Quantum Max Cut on a 3-regular graph with 14 vertices and 21 edges

On 14 qubits, hᵢⱼ = (1 − SWAPᵢⱼ)/2 projects on a singlet. Bound the top eigenvalue λ of Σ hᵢⱼ over the 21 edges 1–2, 1–3, 1–5, 2–3, 2–11, 3–4, 4–5, 4–12, 5–6, 6–7, 6–13, 7–8, 7–9, 8–9, 8–14, 9–10, 10–11, 10–14, 11–12, 12–13, 13–14.

Bounds are rounded outwards (lower ones down, upper ones up). Percentages come from the printed bounds, and the share of λ that the matching achieves is rounded down.

Any state's score bounds λ from below. A maximum cut, {1,4,6,9,11,14} | {2,3,5,7,8,10,12,13}, misses 2–3, 7–8, 12–13, and scores 18/2 as a product state. Singlets on the matching 1–5, 2–3, 4–12, 6–13, 7–9, 8–14, 10–11 leave 1/4 on the other edges, and score 7 + 14/4 = 10.5.

From above, a star of d edges has Σh ≤ (d+1)/2, so the positive parts of 2⟨h⟩ − 1 form a fractional matching. Its dual, yᵢ + yⱼ ≥ 1 with y = 1/2 on every vertex, gives λ ≤ (21 + 7)/2 = 14.

Squares of Hermitian operators are nonnegative, and expand by h² = h and {hᵢⱼ, hᵢₖ} = (hᵢⱼ + hᵢₖ − hⱼₖ)/2. Images are under (1 9)(2 7)(3 8)(4 14)(5 10)(6 11)(12 13).
  (10 − 7h₃,₄ − 3h₄,₅ − 4h₄,₁₂)² = 100 − 66.5h₃,₄ − 34.5h₄,₅ − 44h₄,₁₂ − 10.5h₃,₅ − 14h₃,₁₂ − 6h₅,₁₂, weight 12, 2 images
  (7 − 5h₁,₅ − 2(h₄,₅ + h₅,₆))² = 49 − 35h₁,₅ − 17(h₄,₅ + h₅,₆) − 5(h₁,₄ + h₁,₆) − 2h₄,₆, weight 23, 2 images
  (10 − 7h₂,₁₁ − 3h₁₀,₁₁ − 4h₁₁,₁₂)² = 100 − 66.5h₂,₁₁ − 34.5h₁₀,₁₁ − 44h₁₁,₁₂ − 10.5h₂,₁₀ − 14h₂,₁₂ − 6h₁₀,₁₂, weight 12, 2 images
  (8 − 3(h₄,₁₂ + h₁₁,₁₂) − 5h₁₂,₁₃)² = 64 − 27(h₄,₁₂ + h₁₁,₁₂) − 40h₁₂,₁₃ − 4.5h₄,₁₁ − 7.5(h₄,₁₃ + h₁₁,₁₃), weight 10, 2 images
  (3 − 2(h₁,₂ + h₁,₃ + h₂,₃))² = 9 − 6(h₁,₂ + h₁,₃ + h₂,₃), weight 134, 2 images
The weighted sum is ≥ 0, with constant 2×12×100 + 2×23×49 + 2×12×100 + 2×10×64 + 2×134×9 = 10746. Dropping non-edges, each coefficient of −h should reach 804:
  1–2, 7–9: 134×6 = 804
  1–3, 8–9: 134×6 = 804
  1–5, 9–10: 23×35 = 805
  2–3, 7–8: 134×6 = 804
  2–11, 6–7: 12×66.5 = 798, short by 6 each
  3–4, 8–14: 12×66.5 = 798, short by 6 each
  4–5, 10–14: 12×34.5 + 23×17 = 805
  4–12, 13–14: 12×44 + 10×27 = 798, short by 6 each
  5–6, 10–11: 23×17 + 12×34.5 = 805
  6–13, 11–12: 12×44 + 10×27 = 798, short by 6 each
  12–13: 2×10×40 = 800, short by 4
Since h ≤ 1, λ ≤ (10746 + 52)/804 < 13.4304.

Diagonalization certifies 12.1156 ≤ λ ≤ 12.1157. Measured from the lower end, the stars are 16% off and these squares 11%. At level k of a hierarchy, a semidefinite program finds the best sum of squares of degree-k polynomials in Paulis or swaps:
  Pauli level 1 (49 moments): λ ≤ 17.0276, 41% off
  swap level 1 (1582 moments, 1 s): λ ≤ 12.5943, 4.0% off
  Pauli level 2 (1582 moments, 3 s): λ ≤ 12.2942, 1.5% off

Uncertified ⟨h⟩ at swap level 1 (in brackets, the top eigenstate), for one edge of each symmetry class: 0.47 (0.39) on 1–2, 0.56 (0.66) on 1–3, 0.75 (0.75) on 1–5, 0.40 (0.27) on 2–3, 0.77 (0.90) on 2–11, 0.74 (0.76) on 3–4, 0.57 (0.63) on 4–5, 0.58 (0.45) on 4–12, 0.56 (0.45) on 5–6, 0.52 (0.38) on 6–13, 0.74 (0.85) on 12–13. The relaxation puts 7.554 on the 21 pairs within {1…5,11,12}, where a total spin ≥ 1/2 allows (7 − 1)(7 + 3)/8 = 7.5. That constraint with its symmetry images gives 12.5847, closing 2% of the gap.

By the printed squares alone, the matching achieves 10.5/13.4304 ≥ 78.1% of λ.